Rydberg blockade on a king's graph with vacancies (20 atoms), at detuning Δ = 1.5

20 atoms sit on a square grid of spacing 1 (dots are empty):
  .  1  2  3  4
  5  6  7  8  9
 10 11  .  .  .
 12 13 14  . 15
 16 17 18 19 20
A radius of 1.6 blockades 45 pairs. No such pair may be doubly excited. In units of half the Rabi frequency, H = −Σ σˣᵢ − Δk on the allowed configurations, where k counts excited atoms and Δ = 1.5. Bound the lowest energy E₀.

Bounds, including those on Hψ/ψ, ⟨k⟩ and the cliques' levels, are rounded outwards (lower ones down, upper ones up). Widths come from the printed bounds.

Keeping the blockade only inside the cliques {1,2,7}, {3,4,8,9}, {5,6,10,11}, {12,13,16,17}, {14,18,19}, {15,20} enlarges the space, which can only lower the energy. Each clique is then a superatom whose drive grows as √size, with lowest level −(1.5 + √(2.25 + 4×4))/2 > −2.887, −(1.5 + √(2.25 + 4×3))/2 > −2.638 and −(1.5 + √(2.25 + 4×2))/2 > −2.351, so E₀ ≥ −3×2.887 − 2×2.638 − 2.351 = −16.288.

Off-diagonal elements are ≤ 0, so E₀ ≥ min Hψ/ψ for any ψ > 0 (Barta). The N(k) configurations with k excitations leave at most F(k) atoms free to be excited. Take ψ = 0.79ᵏ. Then Hψ/ψ (last column) is lowest for an excited set that leaves the most free:
k | N | such a set | its free atoms | F | −k/0.79 − 1.5k − 0.79F ≥
0 | 1 | {} | {1…20} | 20 | −15.8
1 | 20 | {15} | {1…14,16,17,18} | 17 | −16.2
2 | 145 | {4,15} | {1,2,5,6,7,10…14,16,17,18} | 13 | −15.81
3 | 474 | {15,16,18} | {1…11} | 11 | −16.99
4 | 704 | {4,15,16,18} | {1,2,5,6,7,10,11} | 7 | −16.6
5 | 414 | {1,10,14,15,16} | {3,4,8,9} | 4 | −16.99
6 | 76 | {1,3,10,14,15,16} | {} | 0 | −16.6
So this ψ gives E₀ ≥ −16.99. From above, ψ = 0.9ᵏ weights the rows by N×0.81ᵏ ≈ 1, 16.2, 95.1, 252, 303, 144, 21.5. The unrounded weights give ⟨k⟩ ≥ 3.630, so E₀ ≤ −(1.5 + 2/0.9)⟨k⟩ ≤ −13.51.

Now let ψ be any function of k. Barta gives E₀ ≥ −16.73 if every ratio r(k) = ψ(k+1)/ψ(k) has F(k)r(k) ≤ 16.73 − 1.5k − k/r(k−1). Rounding each down:
  r(0) = 16.73/20 → 0.8365
  r(1) = (16.73 − 1.5 − 1/0.8365)/17 → 0.8255
  r(2) = (16.73 − 3 − 2/0.8255)/13 → 0.8697
  r(3) = (16.73 − 4.5 − 3/0.8697)/11 → 0.7982
  r(4) = (16.73 − 6 − 4/0.7982)/7 → 0.8169
  r(5) = (16.73 − 7.5 − 5/0.8169)/4 → 0.7773
and finally 16.73 − 9 − 6/0.7773 ≈ 0.011 ≥ 0. This is a tridiagonal eigenproblem with squared off-diagonals (k+1)F(k) = 20, 34, 39, 44, 35, 24. Rayleigh's upper bound replaces F(k) by its mean (k+1)N(k+1)/N(k), giving 20, 2²×145/20 ≈ 29.0, 3²×474/145 ≈ 29.4, 4²×704/474 ≈ 23.8, 5²×414/704 ≈ 14.7, 6²×76/414 ≈ 6.61.

Barta's and Rayleigh's bounds, each optimized separately, with parameters counted after symmetry and widths relative to the 5.3548 that driving provably gains below −9:
  ψ(k), from the two tridiagonal eigenvalues (6 parameters): [−16.7284, −13.5950], 59%
  a factor per excited atom (17 parameters): [−15.6593, −14.2792], 26%
  × a function of k (22 parameters): [−15.4385, −14.2864], 22%
  × a factor per free atom (36 parameters, 0.3 s): [−14.6019, −14.3453], 4.8%
  × pair factors at distance 2 in the blockade graph (63 parameters, 1 s): [−14.5305, −14.3470], 3.4%
  eigenvector (all 1834 configurations): [−14.3549, −14.3548]

Eigenvectors also give E₀ ≥ −13.3467 at Δ = 1.25 and −15.4245 at 1.75. By concavity in Δ, the ground state's ⟨k⟩ lies between 4(14.3548 − 13.3467) = 4.0324 and 4(15.4245 − 14.3548) = 4.2788.